Three protons and three neutrons in the 0d5/2 shell with a delta force: bounds on the lowest I = 7, T = 0 level

Three protons and three neutrons occupy one j = 5/2 orbit, a finite basis of 12 states, as in the simplest model of ²²Na on a ¹⁶O core. In MeV,
H = −2 n₀ − 2.17 n₁ − 0.46 n₂ − 1.22 n₃ − 0.19 n₄ − 1.9 n₅,
where n_J counts the pairs of angular momentum J = 0, …, 5 (isospin 1 for even J, 0 for odd). The pair energies are those of an attractive contact force whose spin-triplet strength is 2 times its singlet strength, scaled and rounded. Bound E, the lowest of the two levels with total spin I = 7 and isospin T = 0.

Bounds are rounded outwards (lower ones down, upper ones up), and the certificate's collected terms down. Gaps and percentages come from the printed numbers.

⟨H⟩ depends only on the mean n_J ≥ 0, so minimizing it under any conditions that every state obeys bounds E from below. There are 6·5/2 = 15 pairs, so E ≥ 15·(−2.17) = −32.55. Written as a sum over pairs, T² fixes Y = n₀ + n₂ + n₄ at T(T + 1)/2 + 3·6·4/8 = 9. Likewise I² fixes X = 2 n₁ + 6 n₂ + 12 n₃ + 20 n₄ + 30 n₅ at I(I + 1) + 6·4·j(j + 1) = 56 + 210 = 266. These sum rules give −21.62, at n₀ = 47/10, n₄ = 43/10 and n₅ = 6.

The square of the rank-k multipole operator (k = 2, …, 5) can't be negative. Recoupled into pairs, it is G_k = 6 + 2 Σ R_k(J) n_J ≥ 0, with R_k(J) = −6(−1)^J{5/2 5/2 J; 5/2 5/2 k} (a 6j symbol). The isovector one (k ≥ 1) is G′_k = 18 + 2 (Σ_(J even) − 3 Σ_(J odd)) R_k(J) n_J ≥ 0. The SO(5) quasi-spin Casimir gives n₀ = [(6 − v)(12 − v)/4 + t(t + 1)]/6 at seniority v and reduced isospin t. State counting allows (v, t) = (4, 1) and (6, 0), with n₀ = 1 and 0, so n₀ ≤ 1.

Of these 10 inequalities the minimum violates four. Each step imposes the violated one that raises the bound most. Bounds come from the unrounded minima.
1. Imposing n₀ ≤ 1 gives E ≥ −16.35, at n₀ = 1, n₂ = 37/7, n₄ = 19/7 and n₅ = 6. In its place, G′₁ (which was −16) would give −18.81, G₃ (which was −5.9) would give −19.28 and G₅ (which was −3.6) would give −19.67.
2. G′₁ = 18 − (70 n₀ − 186 n₁ + 46 n₂ − 66 n₃ − 10 n₄ + 150 n₅)/35 is −15.9 there. Imposing G′₁ ≥ 0 gives E ≥ −16.02, at n₀ = 1, n₁ ≈ 1.24, n₂ = 157/56, n₄ = 291/56 and n₅ ≈ 4.76.
Now all 10 hold. For a certificate, subtract the conditions with rounded multipliers, collect terms, and give all 15 pairs the lowest coefficient:
H ≥ H − 1.424 (1 − n₀) − 0.02109 G′₁ − 1.782 (Y − 9) − 0.01688 (X − 266)
≥ 18.7244 − 2.3159 n₀ − 2.3159 n₁ − 2.3156 n₂ − 1.4624 n₃ − 2.3157 n₄ − 2.3161 n₅
≥ 18.7244 − 15·2.3161 ≥ −16.02.
Leaving out one group at a time, the linear program falls to −16.80 without seniority and to −16.35 without the G′_k, and can spare the even-rank G_k or the odd-rank G_k.

Trial states in this sector bound E from above. The best I = 7, T = 0 vector in 5 determinants (4 ms), with n_J ≈ 1.00, 0.69, 2.21, 1.32, 5.79, 3.99, gives E ≤ −14.803. (A state of greatest G₂ does as well, to two decimals.) The best vector's excess of 1.217 MeV over −16.02 comes from the certificate's terms (multiplier times value in the unrounded state), led by 0.8537·1.32 for n₃ (93%) and 0.02109·3.77 for G′₁ (7%).

For O of the form a†a†a† (T1) or a†a†a (T2), the three-body terms of O†O + OO† ≥ 0 cancel, which leaves 25 matrix conditions on the n_J, of size ≤ 6. Step 2 violates eleven, above all T2 at rank 1/2 and isospin 1/2. That one implies −16 n₀ − 127 n₁ + 110 n₂ + 260 n₃ − 59 n₄ − 21 n₅ ≥ 0, where step 2 has −272, and this cut alone gives −15.35. With all 25, a minimum (uncertified) has n_J ≈ 1.00, 0.68, 2.31, 1.26, 5.69, 4.06.
conditions | E ≥ | gap | time
sum rules | −21.62 | 344% | <1 ms
linear program | −16.02 | 61% | <1 ms
+ T1 | −15.14 | 17% | 10 ms
+ T2 | −14.873 | 3.5% | 20 ms
Gaps to the upper bound are shares of the 1.98 MeV spread of the pair energies. So −14.873 ≤ E ≤ −14.803 MeV, with the lower bound from the T2 row, whose own certificate isn't printed.

Nearby spins have these numbers of levels, two lower bounds and upper bound.
I | levels | linear program | + T1, T2 | E ≤
1 | 3 | −17.88 | −16.81 | −16.05
2 | 1 | −16.86 | −16.03 | −14.51
3 | 5 | −17.71 | −16.82 | −15.99
4 | 2 | −16.62 | −15.75 | −15.31
5 | 3 | −17.41 | −16.42 | −15.98
6 | 2 | −16.25 | −15.29 | −13.74
7 | 2 | −16.02 | −14.88 | −14.80
9 | 1 | −13.63 | −12.73 | −12.72
The lowest T = 0 level lies at or below −16.05. Run on all 8 possible spins, the linear program leaves I ≤ 6 for it, the least bound among the rest being −16.02 at I = 7. Adding T1 and T2 leaves I = 1, 3 or 5, the least bound among the rest being −16.03 at I = 2.